From DQ towards DQG, one inequality at a time: doublet MgS⁺ at 2.7 Å, (5e, 7o)

The bond is stretched from 2.29 to 2.7 Å. H is the Coulomb Hamiltonian of 5 electrons in the 7 natural orbitals of a ²B₂ CASSCF/cc-pVDZ solution, with 11 inner orbitals (7 a₁, 2 b₁, 2 b₂) kept full. This finite model is defined by its integrals in double precision, and its lower bounds say nothing about the continuum.

Orbitals (C2v labels; main atomic weights; outer means beyond the valence shells):
1 (b₁): S 3pπ
2 (a₁): σ; S 3p 59%, Mg 3s 28%
3 (b₂): S 3pπ
4 (a₁): σ*; Mg 3s 53%, S 3p 34%, non-valence 12%
5 (b₁): outer π
6 (a₁): outer S d
7 (b₂): outer π

The determinant Φ with occupations |2210000⟩ and unpaired spins up lies at −596.8544 hartree. E is H's lowest doublet eigenvalue, in millihartree (mEh) from there, and −E will be called the correlation energy. Starting from the DQ lower bound, how much does each short violated inequality of type G buy?

Energy bounds are rounded outwards (lower ones down, upper ones up). The gaps and percentages that follow come from the printed numbers.

⟨H⟩ is linear in the one- and two-electron density matrices (the moments), so its minimum under conditions that every state obeys is a lower bound, here certified in interval arithmetic. The minimizing moments are called the optimum. With annihilators a, occupations n = a†a and their total N, ⟨B†B⟩ ≥ 0 for any linear combination B of monomials aa (D), a†a† (Q) or a†a (G). With S_z = S = 1/2, the sum rules are ⟨X(N↑ − 3)⟩ = ⟨X(N↓ − 2)⟩ = ⟨XS₊⟩ = 0 for X = 1 or a†a.

Full CI (124 ²B₂ functions) gives a state Ψ with the leading weights |2210000⟩ 0.939, |2012000⟩ 0.032, |1111100⟩ 0.0075, |2101001⟩ 0.0036, |0210020⟩ 0.0029, |2111000⟩ 0.0027 and occupations 1.975, 1.911, 0.995, 0.080, 0.020, 0.010, 0.009. Another doublet lies only about 7.5 mEh higher, so an optimum may resemble a mixture of states more than Ψ. Ψ proves E ≤ −58.00 and is numerically exact, so a lower bound's gap to that is its own slack. DQ gives E ≥ −201.0, a gap of 247% of the correlation energy, and DQG gives E ≥ −65.68 (13%, in 0.2 s). Each step below finds a few monomials that expose a violation in the last optimum, imposes the condition on all their combinations (a small block of its matrix), and minimizes again. Progress is given as a share of the way from DQ to DQG. Moments are uncertified, and those of the DQ optimum include the occupations 1.692, 1.858, 1.099, 0.139, 0.108, 0.033, 0.072.

Step 1. The optimum violates G on orbital 3 [S 3pπ]. For B = a†₃↑a₃↓, B†B = (1−n₃↑)n₃↓ = n₃↓ − n₃↑n₃↓ has the mean 0.002 in Ψ, but −0.037 in that optimum. Then E ≥ −200.3, up by 0.7, and 0.5% of the way.

Step 2. The optimum violates G on orbital 2 [σ]. For B = a†₂↑a₂↓, B†B = (1−n₂↑)n₂↓ = n₂↓ − n₂↑n₂↓ has the mean 0.007 in Ψ, but −0.032 in that optimum. Then E ≥ −197.8, up by 2.5, and 2.4% of the way.

Step 3. The optimum violates G on orbitals 2 [σ], 3 [S 3pπ], 4 [σ*] and 7 [outer π]. Take B₁ = a†₄↑a₂↑, B₂ = a†₂↓a₄↓ and B₃ = a†₃↑a₇↑.
rounded mean of | Ψ | after step 2
B₁†B₁ = n₂↑(1−n₄↑) = n₂↑ − n₂↑n₄↑ | 0.955 | 0.923
B₂†B₂ = (1−n₂↓)n₄↓ = n₄↓ − n₂↓n₄↓ | 0.039 | 0.063
B₃†B₃ = (1−n₃↑)n₇↑ = n₇↑ − n₃↑n₇↑ | 0.006 | 0.057
B₁†B₂ = a†₂↑a₄↑a†₂↓a₄↓ = a†₂↑a†₂↓a₄↓a₄↑ | −0.174 | −0.235
B₁†B₃ = a†₂↑a₄↑a†₃↑a₇↑ = a†₂↑a†₃↑a₇↑a₄↑ | 0.038 | 0.234
B₂†B₃ = a†₄↓a₂↓a†₃↑a₇↑ = −a†₃↑a†₄↓a₇↑a₂↓ | −0.009 | 0.005
For B = B₁ + 2B₂ − 2B₃, the last column gives ⟨B†B⟩ = 0.923 + 4×0.063 + 4×0.057 − 4×0.235 − 4×0.234 − 8×0.005 = −0.513, against 0.359 in Ψ. Then E ≥ −191.5, up by 6.3, and 7.0% of the way.

Step 4. The optimum violates G on orbitals 1 [S 3pπ], 2 [σ], 3 [S 3pπ], 4 [σ*] and 5, 7 [outer π]. Take B₁ = a†₅↑a₁↑, B₂ = a†₂↑a₄↑ and B₃ = a†₃↑a₇↑.
rounded mean of | Ψ | after step 3
B₁†B₁ = n₁↑(1−n₅↑) = n₁↑ − n₁↑n₅↑ | 0.985 | 0.928
B₂†B₂ = (1−n₂↑)n₄↑ = n₄↑ − n₂↑n₄↑ | 0.038 | 0.067
B₃†B₃ = (1−n₃↑)n₇↑ = n₇↑ − n₃↑n₇↑ | 0.006 | 0.049
B₁†B₂ = a†₁↑a₅↑a†₂↑a₄↑ = −a†₁↑a†₂↑a₅↑a₄↑ | 0.034 | 0.225
B₁†B₃ = a†₁↑a₅↑a†₃↑a₇↑ = a†₁↑a†₃↑a₇↑a₅↑ | −0.026 | −0.210
B₂†B₃ = a†₄↑a₂↑a†₃↑a₇↑ = −a†₃↑a†₄↑a₇↑a₂↑ | −0.011 | 0.032
For B = B₁ − 2B₂ + 2B₃, the last column gives ⟨B†B⟩ = 0.928 + 4×0.067 + 4×0.049 − 4×0.225 − 4×0.210 − 8×0.032 = −0.604, against 1.009 in Ψ. Then E ≥ −187.5, up by 4.0, and 10% of the way.

Step 5. The optimum violates G on orbitals 2 [σ], 3 [S 3pπ], 4 [σ*] and 7 [outer π]. Take B₁ = a†₇↑a₂↓ and B₂ = a†₃↑a₄↓.
rounded mean of | Ψ | after step 4
B₁†B₁ = n₂↓(1−n₇↑) = n₂↓ − n₂↓n₇↑ | 0.951 | 0.915
B₂†B₂ = (1−n₃↑)n₄↓ = n₄↓ − n₃↑n₄↓ | 0.002 | 0.017
B₁†B₂ = a†₂↓a₇↑a†₃↑a₄↓ = −a†₂↓a†₃↑a₇↑a₄↓ | −0.046 | −0.214
For B = B₁ + 3B₂, the last column gives ⟨B†B⟩ = 0.915 + 9×0.017 − 6×0.214 = −0.216, against 0.693 in Ψ. Then E ≥ −186.6, up by 0.9, and 11% of the way.

Step 6. The optimum violates G on orbitals 1 [S 3pπ], 2 [σ] and 6 [outer S d]. Take B₁ = a†₁↓a₆↓ and B₂ = a†₂↑a₁↑.
rounded mean of | Ψ | after step 5
B₁†B₁ = (1−n₁↓)n₆↓ = n₆↓ − n₁↓n₆↓ | 0.004 | 0.012
B₂†B₂ = n₁↑(1−n₂↑) = n₁↑ − n₁↑n₂↑ | 0.040 | −0.003
B₁†B₂ = a†₆↓a₁↓a†₂↑a₁↑ = a†₂↑a†₆↓a₁↓a₁↑ | 0.001 | 0.030
The last column's −0.003 for B₂ is already impossible, and the cross term makes it worse. For B = B₁ − B₂, ⟨B†B⟩ = 0.012 − 0.003 − 2×0.030 = −0.051, against 0.042 in Ψ. Then E ≥ −186.0, up by 0.6, and 11% of the way.

Step 7. The optimum violates G on orbitals 1 [S 3pπ], 2 [σ], 3 [S 3pπ], 4 [σ*] and 5, 7 [outer π]. Take B₁ = a†₄↓a₂↓, B₂ = a†₁↑a₅↑ and B₃ = a†₃↑a₇↑.
rounded mean of | Ψ | after step 6
B₁†B₁ = n₂↓(1−n₄↓) = n₂↓ − n₂↓n₄↓ | 0.953 | 0.917
B₂†B₂ = (1−n₁↑)n₅↑ = n₅↑ − n₁↑n₅↑ | 0.008 | 0.054
B₃†B₃ = (1−n₃↑)n₇↑ = n₇↑ − n₃↑n₇↑ | 0.006 | 0.051
B₁†B₂ = a†₂↓a₄↓a†₁↑a₅↑ = −a†₁↑a†₂↓a₅↑a₄↓ | 0.049 | 0.215
B₁†B₃ = a†₂↓a₄↓a†₃↑a₇↑ = a†₂↓a†₃↑a₇↑a₄↓ | 0.046 | 0.205
B₂†B₃ = a†₅↑a₁↑a†₃↑a₇↑ = −a†₃↑a†₅↑a₇↑a₁↑ | 0.005 | −0.002
For B = B₁ − 2B₂ − 2B₃, the last column gives ⟨B†B⟩ = 0.917 + 4×0.054 + 4×0.051 − 4×0.215 − 4×0.205 − 8×0.002 = −0.359, against 0.669 in Ψ. Then E ≥ −182.5, up by 3.5, and 14% of the way.

Step 8. The optimum violates G on orbitals 1 [S 3pπ], 2 [σ], 4 [σ*] and 5 [outer π]. Take B₁ = a†₄↑a₂↑, B₂ = a†₂↓a₄↓ and B₃ = a†₁↑a₅↑.
rounded mean of | Ψ | after step 7
B₁†B₁ = n₂↑(1−n₄↑) = n₂↑ − n₂↑n₄↑ | 0.955 | 0.924
B₂†B₂ = (1−n₂↓)n₄↓ = n₄↓ − n₂↓n₄↓ | 0.039 | 0.068
B₃†B₃ = (1−n₁↑)n₅↑ = n₅↑ − n₁↑n₅↑ | 0.008 | 0.050
B₁†B₂ = a†₂↑a₄↑a†₂↓a₄↓ = a†₂↑a†₂↓a₄↓a₄↑ | −0.174 | −0.209
B₁†B₃ = a†₂↑a₄↑a†₁↑a₅↑ = −a†₁↑a†₂↑a₅↑a₄↑ | 0.034 | 0.196
B₂†B₃ = a†₄↓a₂↓a†₁↑a₅↑ = −a†₁↑a†₄↓a₅↑a₂↓ | −0.009 | 0.016
For B = B₁ + 2B₂ − 2B₃, the last column gives ⟨B†B⟩ = 0.924 + 4×0.068 + 4×0.050 − 4×0.209 − 4×0.196 − 8×0.016 = −0.352, against 0.383 in Ψ. Then E ≥ −179.9, up by 2.6, and 16% of the way.

Step 9. The optimum violates G on orbitals 1 [S 3pπ] and 2 [σ]. Take B₁ = a†₂↓a₁↓ and B₂ = a†₁↑a₂↑.
rounded mean of | Ψ | after step 8
B₁†B₁ = n₁↓(1−n₂↓) = n₁↓ − n₁↓n₂↓ | 0.044 | 0.001
B₂†B₂ = (1−n₁↑)n₂↑ = n₂↑ − n₁↑n₂↑ | 0.010 | −0.008
B₁†B₂ = a†₁↓a₂↓a†₁↑a₂↑ = a†₁↑a†₁↓a₂↓a₂↑ | 0.006 | 0.028
The last column's −0.008 for B₂ is already impossible, and the cross term makes it worse. For B = B₁ − B₂, ⟨B†B⟩ = 0.001 − 0.008 − 2×0.028 = −0.063, against 0.042 in Ψ. Then E ≥ −179.0, up by 0.9, and 16% of the way.

Step 10. The optimum violates G on orbitals 1, 3 [S 3pπ]. Take B₁ = a†₃↑a₃↓ and B₂ = a†₁↑a₁↓.
rounded mean of | Ψ | after step 9
B₁†B₁ = (1−n₃↑)n₃↓ = n₃↓ − n₃↑n₃↓ | 0.002 | 0.000
B₂†B₂ = (1−n₁↑)n₁↓ = n₁↓ − n₁↑n₁↓ | 0.006 | −0.004
B₁†B₂ = a†₃↓a₃↑a†₁↑a₁↓ = a†₁↑a†₃↓a₃↑a₁↓ | 0.000 | 0.019
The last column's −0.004 for B₂ is already impossible, and the cross term makes it worse. For B = B₁ − B₂, ⟨B†B⟩ = 0.000 − 0.004 − 2×0.019 = −0.042, against 0.008 in Ψ. Then E ≥ −178.8, up by 0.2, and 16% of the way.

Some later steps, taken in the same way:
step | type | the block's lowest eigenvalue | E ≥ | of the way | gap over −E
15 | G | −0.029 | −175.9 | 19% | 203%
20 | G | −0.023 | −172.0 | 21% | 197%
30 | G | −0.013 | −169.2 | 23% | 192%
40 | G | −0.013 | −165.0 | 27% | 184%

At step 10, withdrawing the block of step 1, 2, 3, 4, 5, 6, 7, 8, 9 or 10 would cost under 0.1, 1.6, 8.4, 2.4, 1.5, 0.2, 4.8, 2.6, 0.7 or 0.2 mEh. After step 40, the whole matrix still has an eigenvalue of −0.29 in G.